Quantum free energy of a crystal with the zincblende structure at T = 1/2

An infinite crystal has lattice vectors (0, 2, 2), (2, 0, 2) and (2, 2, 0), with A of mass 3 at (0, 0, 0) and B of mass 1 at (1, 1, 1). Each pair along a unit vector n has energy ½κ(n·(u − u′))² in its displacements, with κ = 3 at distance √3 and κ = 1 at distance 2√2. With ħ and Boltzmann's constant 1, bound W, the excess of the quantum over the classical free energy per mode.

Bounds are rounded outwards (lower ones down, upper ones up), and the gaps between them come from the printed numbers.

W is the mean of g = T ln(sinh y/y), y = √x, over the eigenvalues x = ω² of D, the matrix of force constants with each row divided by the mass of its site. As a sum of T ln(1 + x/ν²) over Matsubara frequencies ν, g(x) has derivatives of alternating sign. Since (a − b)² ≤ 2a² + 2b² for each spring, x is at most twice the highest ω² of one atom with the rest clamped, so x ≤ 16.

Site A has four springs of 3 to mass 1 and twelve springs of 1 to mass 3, so its own block of D has eigenvalues 8/3, 8/3, 8/3 and it adds to tr D² 3×(8/3)² + 4×3 + 12×1/9 = 104/3.
Site B has four springs of 3 to mass 3 and twelve springs of 1 to mass 1, so its own block of D has eigenvalues 8, 8, 8 and it adds to tr D² 3×8² + 4×3 + 12×1 = 216.

For k = 0, 1, …, the moments mₖ = ⟨xᵏ⟩ begin 1, 16/3, 376/9, 10124/27, 32147/9, 8570386/243, 86876903/243. The means of (16 − x)xᵏ begin 32/3, 392/9, 7924/27, 65543/27, 5317118/243, 50249273/243.

A Gauss, Radau or Lobatto rule replaces the spectrum by a few weighted nodes with the same moments up to order K, fixing none, one or both ends of x's range as nodes. The others are the roots of a polynomial that is orthogonal under the weight which vanishes at those ends. The rule integrates a Hermite interpolant of g, whose remainder has one sign, so rules with a node at 0 give lower bounds and the others upper bounds.
K = 1: Lobatto gives (2/3) g(0) + (1/3) g(16), so W ≥ 0.320.
   Gauss gives g(16/3), so W ≤ 0.385.
K = 2: Radau gives (15/47) g(0) + (32/47) g(47/6), so W ≥ 0.3651.
   Radau gives (128/143) g(49/12) + (15/143) g(16) ≈ 0.271393 + 0.100711, so W ≤ 0.3722.
K = 3: Lobatto gives (223/849) g(0) + 0.6979 g(283/42) + (46/1167) g(16) ≈ 0 + 0.3291 + 0.0378, so W ≥ 0.3669.
   Gauss, from the roots of 270x² − 3081x + 5152, gives 0.5507 g(2.035) + 0.4493 g(9.376) ≈ 0.0878 + 0.2803, so W ≤ 0.3681.
K = 4: Radau, from the roots of 23184x² − 308454x + 786259, gives 0.1396 g(0) + 0.4909 g(3.437) + 0.369498 g(9.86778) ≈ 0 + 0.127298 + 0.240478, so W ≥ 0.36777.
   Radau, from the roots of 112392x² − 1194720x + 1786099, gives 0.5071686 g(1.799687) + 0.4832406 g(8.830251) + 0.009590812 g(16) ≈ 0.07196 + 0.28673 + 0.00921, so W ≤ 0.36790.

Gaps are relative to the last row's midpoint, W ≈ 0.368.
K | W ≥ | W ≤ | gap/W
5 | 0.367819 | 0.367844 | 0.0068%
6 | 0.3678367 | 0.3678400 | 0.00090%
7 | 0.36783741 | 0.36783799 | 0.00016%
8 | 0.367837817 | 0.367837900 | 2.3×10⁻⁵%
These rules and 12 exact moments took 0.7 s. The Wigner–Kirkwood series begins 4/9 − 47/405 + 5062/76545 − 32147/680400 ≈ 0.3473. At K = 8, knowing only x ≤ 32 gives W ≤ 0.367837932, and having no ceiling W ≤ 0.367837984, which multiply the gap by 1.4 and 2.0.

Doubling the mass of every A changes the moments to 1, 14/3, 665/18, 71729/216, 2713829/864, …, and K = 8 then gives 0.321277711 ≤ W′ ≤ 0.321277796. The reduced isotopic partition-function ratio r per A has ln r = 6(W − W′)/T, so 0.5587202 ≤ ln r ≤ 0.5587223, where Bigeleisen and Mayer's first-order formula gives 0.667.